The spin of six strongly repelling electrons on a seven-site cluster with 11 bonds

The seven sites have one orbital each, and the 11 bonds are 1–2–…–7, 1–5, 1–6, 2–7, 3–6 and 4–6. The Hamiltonian is H = −t Σ hᵢⱼ + U Σ nᵢ↑nᵢ↓, where hᵢⱼ = Σσ (c†ᵢσ cⱼσ + h.c.) hops along a bond. Here t = −1, so energies are in units of |t|.

This finite Hubbard model holds six electrons, and E(S) is its lowest energy with total spin S. Which spin does the ground state have at large U, and from which U on can that be proved?

Each U that suffices for the proof is rounded up, as are bounds marked ≤, and any U up to which a trial state wins is rounded down. Ratios and percentages come from the printed numbers.

The one-electron levels are −2.456024, −1.618034, −0.922903, 0, 0.618034, 1.065031 and 3.313896. The fully polarized state fills the lowest six, for an energy of −3.3139 at any U. There is one hole, and the product of the matrix elements −t is positive around every loop, so Nagaoka's theorem puts that state among the lowest at U = ∞. Let T be the hopping, P project on states with no doubly occupied site, and Q = 1 − P. At U = ∞ only PTP is left.

S | multiplets in P | in Q | lowest of T | lowest of PTP
0 | 35 | 455 | −9.9939 | −2.9906
1 | 63 | 525 | −9.0710 | −3.1249
2 | 35 | 105 | −6.8350 | −3.2344
3 | 7 | 0 | −3.3139 | −3.3139

The septet wins at U = ∞, and since that state feels no repulsion, its energy E* ≈ −3.3139 is an upper bound at every U. For another spin, let γ be the height of PTP above E*, and κ the depth of T below E*, so that Q(H − E*)Q ≥ U − κ. With B = QTP, the Schur complement shows that this spin lies above E* once U > κ + ‖B(PTP − E*)⁻¹B†‖, and more crudely once U > κ + ‖B‖²/γ. For S = 2 the crude value is about 3.5211 + 14.76/0.0795. Keeping all of QHQ gives the exact U at which the spin passes E*. Each value is rounded up and verified (0.3 s in all), and covers every larger U.

S | κ | γ | ‖B‖² | U that suffices: crude | with the resolvent | with all of QHQ
0 | 6.6800 | 0.3233 | 23.71 | 80.1 | 42.4 | 35
1 | 5.7571 | 0.1890 | 22.07 | 123 | 45.7 | 39
2 | 3.5211 | 0.0795 | 14.76 | 190 | 55.3 | 50.7

So the ground state is a septet for every U ≥ 50.7. The crude test asks for 3.7 times that, and the resolvent for 1.09 times. Trial states show where full polarization fails. Moving the top electron to the lowest orbital with its spin reversed gains 3.5211, and costs U times the double occupancy Σ⟨nᵢ↑⟩⟨nᵢ↓⟩ = 2×0.856×0.158 + 0.507×0.241 + 2×0.685×0.001 + 0.703×0.271 + 0.707×0.170 ≈ 0.705. A Gutzwiller factor g on the doubly occupied amplitudes trades one for the other.

g | ⟨T⟩ − E* ≤ | double occupancy ≤ | beats E* for U <
1 | −3.5210 | 0.70475 | 4.99
0.7 | −3.3380 | 0.53909 | 6.19
0.5 | −2.8302 | 0.37373 | 7.57
0.3 | −1.7414 | 0.17684 | 9.84
0.2 | −0.9433 | 0.08716 | 10.82
0.1 | −0.0305 | 0.02332 | 1.30
0.05 | 0.4373 | 0.00594 | never

The best state with one reversed spin beats E* up to U = 50.6. The threshold for full polarization therefore lies between 50.6 and 50.7. The table's best Gutzwiller state gets to 21% of the latter. Uncertified values of E(S) − E*, for the spins that depend on U, are:

U | S = 0 | S = 1 | S = 2
2 | −4.377 | −3.842 | −2.296
5 | −2.485 | −2.121 | −1.207
10 | −1.183 | −0.952 | −0.529
20 | −0.363 | −0.269 | −0.170
50 | 0.143 | 0.045 | −0.001
100 | 0.236 | 0.118 | 0.040
200 | 0.280 | 0.154 | 0.060

Other electron numbers N < 7 go the same way.

N | E* | other S | κ | γ | ‖B‖² | U with the resolvent | with all of QHQ
2 | −4.0741 (S = 1) | 0 | 0.8379 | 0.2294 | 14.10 | 20.1 | 15.2
3 | −5.2367 (S = 1/2) | 3/2 | −0.2397 | 0.2397 | 0.00 | 0 | 0
4 | −5.4563 (S = 1) | 0 | 2.6918 | 0.0415 | 20.85 | 206 | 200
4 | the same | 2 | −0.4593 | 0.4593 | 0.00 | 0 | 0
5 | −4.6998 (S = 1/2) | 3/2 | 2.7532 | 0.0093 | 16.22 | 668 | 664
5 | the same | 5/2 | −0.3209 | 0.3209 | 0.00 | 0 | 0